Closed-walk bounds for the Kitaev model on a partly bond-decorated martini lattice, K = (3, 1, 3)

Spins 1/2, with their three Pauli matrices Γ, sit on the infinite martini lattice with an extra site on each bond of one kind. Its 2D cell has seven sites (A1 to A3, B, C1 to C3), and C1(0,1) is C1 shifted by (0,1) cells. Each cell's nine bonds form three symmetry classes:
class 1, K₁ = 3: A1–A2, A1–A3, A2–A3 (original bonds, making triangles)
class 2, K₂ = 1: A1–C1, A2–C2, A3–C3 (making dimers)
class 3, K₃ = 3: B–C1(0,1), B–C2(1,0), B–C3 (making three-arm stars)
A site uses a different Γ for each of its bonds in H = Σ K ΓᵢΓⱼ. Bound the ground-state energy per site, e, without assuming a flux sector.

Bounds are rounded outwards (lower ones down, upper ones up). Gaps come from the printed bounds.

Kitaev's mapping turns H into free Majorana fermions with conserved bond signs uᵢⱼ = −uⱼᵢ = ±1. For the best signs, e = −⟨|ε|⟩/2, averaged over the eigenvalues ε of Mᵢⱼ = iKuᵢⱼ. Row sums show |ε| ≤ 9. The moments μₙ = ⟨εⁿ⟩ count closed walks, and odd loops cancel against their reverses. Let w₁, w₂ be the mean product of iu around these loops, from −1 (π flux) to 1:
w₁: A1–A2–A3–C3–B–C2(1,0)–A2(1,0)–A1(1,0)–C1(1,0)–B(1,−1)–C3(1,−1)–A3(1,−1)–A2(1,−1)–C2(1,−1)–B(0,−1)–C1, three 16-site loops a cell
w₂: A1–A2–A3–C3–B–C2(1,0)–A2(1,0)–A3(1,0)–A1(1,0)–C1(1,0)–B(1,−1)–C3(1,−1)–A3(1,−1)–A1(1,−1)–A2(1,−1)–C2(1,−1)–B(0,−1)–C1, one 18-site loop a cell
With ΣK² = 19 at A1, 27 at B and 10 at C1,
  μ₂ = 114/7
  μ₄ = 3246/7
  μ₆ = 13632
  μ₈ = 2858766/7
  μ₁₀ = 87060264/7
  μ₁₂ = 2689235160/7
  μ₁₄ = 84085703214/7
  μ₁₆ = 379502206530 + (5668704/7)w₁
  μ₁₈ = 84667561219986/7 + (1077762348/7)w₁ + (19131876/7)w₂
  μ₂₀ = 2718678069253176/7 + 16928167320w₁ + (3635056440/7)w₂

Cauchy–Schwarz gives e ≥ −√μ₂/2 ≥ −2.0178. An even polynomial that touches t = |ε| from above at 1 and 11/2 uses more:
  23111 + 26295t² − 1088t⁴ + 16t⁶ − 48334t = (t − 1)²(2t − 11)²(191 + 52t + 4t²) ≥ 0.
Averaging gives 48334⟨|ε|⟩ ≤ 1154543/7 for any flux. So e ≥ −88811/52052 > −1.7062.

For a trial sector, take u = 1 along each bond as listed, but −1 on B(0,1)–C3(0,1), repeated by (1,0) and (1,−2). Then w₁ = −1 and w₂ = 1, and this sector has μ₄ = 3246/7 and μ₆ = 13632. Hölder's inequality gives e ≤ −√(μ₂³/μ₄)/2 ≤ −1.5260, and polynomials under |ε| of degree 8, 12, 16, 20 and 60 give −1.5530, −1.5964, −1.6221, −1.6229 and −1.6338. An uncertified band sum is −1.6354.

Any even polynomial above |ε| on [0, 9] bounds e from below once every loop is given its worst flux. A linear program picks one of each degree, and Sturm's theorem checks it. The last two columns describe the uncertified optimum.
degree | loop types | e ≥ | relative gap to −1.6338 | touches at t | w₁, w₂
2 | 0 | −2.0178 | 24% | 4.0 | –
4 | 0 | −1.9393 | 19% | 3.6, 9.0 | –
6 | 0 | −1.7040 | 4.3% | 1.1, 5.4 | –
8 | 0 | −1.6902 | 3.5% | 1.0, 5.4, 9.0 | –
10 | 0 | −1.6542 | 1.2% | 0.7, 4.9, 5.7 | –
12 | 0 | −1.6537 | 1.2% | 0.7, 4.9, 5.7, 9.0 | –
14 | 0 | −1.6521 | 1.1% | 0.6, 4.3, 5.1, 5.7 | –
16 | 1 | −1.6519 | 1.1% | 0.6, 4.0, 5.0, 5.7 | −1
18 | 2 | −1.6480 | 0.87% | 0.6, 1.5, 4.8, 5.4, 5.8 | 1, 1
20 | 2 | −1.6470 | 0.81% | 0.6, 1.3, 4.8, 5.4, 5.8 | 1, 1

The best lower bound is the table's entry for degree 20, from a separate polynomial that isn't printed. So −1.6470 ≤ e ≤ −1.6338. The 0.0132 between the bounds is too wide for this energy argument to fix the sign of w₁ or w₂.